Stability against breakup of d p d̄ π⁻

Four point charges move in continuous three-dimensional space, with H = Σ pᵢ²/2mᵢ + Σᵢ<ⱼ qᵢqⱼ/rᵢⱼ and ħ = 1. Particles 1 to 4 are d, d̄, p, π⁻, with charges +1, −1, +1, −1 and masses 17.75, 17.75, 8.88, 1.321 in muon masses, so that energies are in muonic hartree. Only Coulomb forces act, and nothing decays. E is the bottom of the spectrum, at zero total momentum. Labels such as 12 name groups of particles. Is there a bound state, and by how much?

All bounds are rounded outwards (lower ones down, upper ones up). Percentages come from the printed numbers and, except the first trial function's, are rounded down.

By the HVZ theorem the continuum starts at the lowest breakup into two fragments. A trial energy proves binding only against lower bounds on those. A fragment with no attraction counts as 0, and a pair with attraction −g/r and ν = 1/mᵢ + 1/mⱼ has −g²/(2ν). Triples are bounded below by a verified local energy (Barta) or by their pairs. Upper bounds come from Gaussians or from their own breakups. Rounded outwards:
12 (d d̄): g = 1, ν = 1/17.75 + 1/17.75, energy −4.4375
14 (d π⁻): g = 1, ν = 1/17.75 + 1/1.321, energy [−0.614749, −0.614748]
23 (d̄ p): g = 1, ν = 1/17.75 + 1/8.88, energy [−2.959445, −2.959444]
34 (p π⁻): g = 1, ν = 1/8.88 + 1/1.321, energy [−0.574968, −0.574967]
123 (d d̄ p): [−4.444320, −4.437500], not shown to be below its pair 12
124 (d d̄ π⁻): [−4.443960, −4.437500], not shown to be below its pair 12
134 (d p π⁻): [−0.658545, −0.656547], at least 6.7% below its pair 14
234 (d̄ p π⁻): [−2.965160, −2.959444], not shown to be below its pair 23

The breakups are:
fragments | their charges | energy
12 + 34 | 0, 0 | [−5.012468, −5.012467]
124 + 3 | −1, +1 | [−4.443960, −4.437500]
123 + 4 | +1, −1 | [−4.444320, −4.437500]
14 + 23 | 0, 0 | [−3.574194, −3.574192]
234 + 1 | −1, +1 | [−2.965160, −2.959444]
134 + 2 | +1, −1 | [−0.658545, −0.656547]
13 + 24 | +2, −2 | 0
The lowest is 12 + 34.

A first trial function is exp(−Σ aᵢⱼrᵢⱼ²), with a₁₂ = 22, a₁₄ = 0.0065, a₂₃ = 0.067, a₃₄ = 0.37 and the rest zero. Its kinetic energy is (3/2)Σaν ≈ (3/2)(22 × 0.1127 + 0.0065 × 0.8133 + 0.067 × 0.1690 + 0.37 × 0.8696) ≈ 4.23. Each ⟨1/r⟩ is √(8/(πΩ)), where Ω is the pair's resistance in a network of conductances aᵢⱼ: Ω₁₂ = 0.04544, Ω₁₃ = 13.66, Ω₁₄ = 15.85, Ω₂₃ = 13.63, Ω₂₄ = 15.82, Ω₃₄ = 2.660. The potential energy is −7.486 + 0.4318 − 0.4008 − 0.4322 + 0.4012 − 0.9784 ≈ −8.46. The total, about −4.23, is 16% short of −5.012468.

Sums of such Gaussians, with every aᵢⱼ locally optimized as a random search adds terms, under a growing cap on their widths, give in ball arithmetic the upper bounds U. Margins are relative, and rounded down.
Gaussians | U | margin below −5.012468 | seconds
1 | −4.2516 | −15.2% | 0.07
3 | −4.8963 | −2.32% | 0.2
8 | −5.0000 | −0.249% | 0.6
20 | −5.011597 | −0.0174% | 1.5
60 | −5.012318 | −0.00300% | 3.1
200 | −5.012399 | −0.00138% | 12

The best U stays 6.8×10⁻⁵ above the fragments' upper bound, with ⟨r₂₄⟩ = 47 in the last trial state. So no binding is found, though these bounds don't exclude it. A separate splitting of H into triples gives E ≥ −5.215, so the binding energy is at most 0.203.